Ground state of a quantum tree with five Dirichlet ends

The wires are AB, DF, JK, JM, AO, CO of length 1; AC, BE, CD, GH, KL, BO, DO of length 2; DG, GJ, HI, KN, HO of length 3. On each, the Hamiltonian is −d²/dx². At an end marked O, ψ = 0. At the vertices A to N, ψ is continuous and its outgoing slopes add up to zero. Bound the lowest level λ₁.

Bounds are rounded outwards (lower ones down, upper ones up), and the tabulated energies are rounded up. Gaps come from the printed bounds.

The total length is 35, and cutting BE, DF, GJ, HI, JK, JM, KL or KN would isolate a part from O, so rearrangement onto an interval with one free end gives λ₁ ≥ π²/4900 ≥ 0.00201.

The torsion function w solves −w″ = 1. Its vertex values, named after the vertices, obey Σ(own − neighbour's)/ℓ = Σℓ/2, summed over a vertex's wires, of lengths ℓ:

5A − 2B − C = 4
−2A + 4B − E = 5
−A + 4C − D = 5
−3C + 14D − 6F − 2G = 24
−B + E = 2
−2D + 2F = 1
−2D + 7G − 3H − 2J = 24
−3G + 7H − 2I = 24
−2H + 2I = 9
−2G + 14J − 6K − 6M = 15
−6J + 11K − 3L − 2N = 18
−K + L = 2
−2J + 2M = 1
−2K + 2N = 9

So (A, B, C, D, E, F, G, H, I, J, K, L, M, N) = (2624, 3266, 3988, 10078, 4566, 10403, 25555, 19623, 22548, 42130, 45705, 47005, 42455, 48630)/650.

wire | ℓ | w, with x from the first end | maximum | ∫w | ∫w²
AB | 1 | 1312/325 + 967x/650 − x²/2 | 5.025 at B | 4.61 | 21
AC | 2 | 1312/325 + 666x/325 − x²/2 | 6.135 at C | 10.84 | 60
BE | 2 | 1633/325 + 2x − x²/2 | 7.025 at E | 12.72 | 82
CD | 2 | 1994/325 + 739x/130 − x²/2 | 15.50 at D | 22.31 | 263
DF | 1 | 5039/325 + x − x²/2 | 16.00 at F | 15.84 | 251
DG | 3 | 5039/325 + 3067x/325 − x²/2 | 39.32 at G | 2112/25 | 2521
GH | 2 | 5111/130 − 1158x/325 − x²/2 | 39.32 at G | 70.17 | 2476
GJ | 3 | 5111/130 + 10x − x²/2 | 64.82 at J | 158.45 | 8531
HI | 3 | 19623/650 + 3x − x²/2 | 34.69 at I | 99.57 | 3310
JK | 1 | 4213/65 + 6x − x²/2 | 70.32 at K | 67.65 | 4579
JM | 1 | 4213/65 + x − x²/2 | 65.32 at M | 65.15 | 4244
KL | 2 | 9141/130 + 2x − x²/2 | 72.32 at L | 143.30 | 10268
KN | 3 | 9141/130 + 3x − x²/2 | 74.82 at N | 219.95 | 16131
AO | 1 | 1312/325 − 2299x/650 − x²/2 | 4.037 at A | 2.10 | 6
BO | 2 | 1633/325 − 983x/650 − x²/2 | 5.025 at B | 5.69 | 20
CO | 1 | 1994/325 − 3663x/650 − x²/2 | 6.135 at C | 3.15 | 13
DO | 2 | 5039/325 − 4389x/650 − x²/2 | 15.50 at D | 16.17 | 171
HO | 3 | 19623/650 − 2783x/325 − x²/2 | 30.19 at H | 47.53 | 981

For a positive function, the least value of −w″/w is a lower bound (Barta), so λ₁ ≥ 1/max w ≥ 0.01336. As a trial state, w gives λ₁ ≤ ∫w/∫w² ≈ 1049.7/53928, at most 0.01947.

A bound on λ₂ comes from the trace of the Green function. Between vertices it is the inverse R of the conductance matrix, and 650R has the lower triangle

A: 384
B: 256 604
C: 108 72 396
D: 48 32 176 656
E: 256 604 72 32 1904
F: 48 32 176 656 32 1306
G: 30 20 110 410 20 410 1475
H: 18 12 66 246 12 246 885 1311
I: 18 12 66 246 12 246 885 1311 3261
J: 30 20 110 410 20 410 1475 885 885 3425
K: 30 20 110 410 20 410 1475 885 885 3425 4075
L: 30 20 110 410 20 410 1475 885 885 3425 4075 5375
M: 30 20 110 410 20 410 1475 885 885 3425 3425 3425 4075
N: 30 20 110 410 20 410 1475 885 885 3425 4075 4075 3425 6025

Setting ψ = 0 at all vertices lowers no level, and reduces Σ1/λₙ by T = Σℓ(Rᵤᵤ + Rᵤᵥ + Rᵥᵥ)/3 = (1244 + 1776 + 6224 + 2456 + 2618 + 7623 + 7342 + 19125 + 17649 + 10925 + 10925 + 27050 + 42525 + 384 + 1208 + 396 + 1312 + 3933)/1950 = 10981/130. It leaves the lowest levels π²/9 and π²/9. So 1/λ₁ ≤ T + 9/π², or λ₁ ≥ 0.01171, and 1/λ₂ ≤ T + 18/π² − 1/0.01947, or λ₂ ≥ 0.0286.

With more digits, the energy of w is 1049.67/53928.4 ≈ 0.019464, and its variance is 35/53928.4 − 0.019464² ≈ 0.0002702. Temple's bound is 0.019464 − 0.0002702/(0.0286 − 0.019464), which leaves nothing. Each further step solves −v″ = w and replaces w by v. The table gives its energy and variance, and Temple's bound both with λ₂ ≥ 0.0286 and with λ₂ ≥ 0.0865, which an exact count of levels proves.

step | upper | variance | lower, with 0.0286 | with 0.0865 | smaller gap/upper | time so far
1 | 0.01947 | 0.0002702 | no bound | 0.01543 | 21% | <1 ms
2 | 0.017915 | 3.52×10⁻⁶ | 0.017585 | 0.017863 | 0.29% | 4 ms
3 | 0.01787386 | 1.16×10⁻⁷ | 0.0178630 | 0.0178721 | 0.0098% | 7 ms
4 | 0.0178722944 | 4.73×10⁻⁹ | 0.017871853 | 0.017872225 | 0.00039% | 10 ms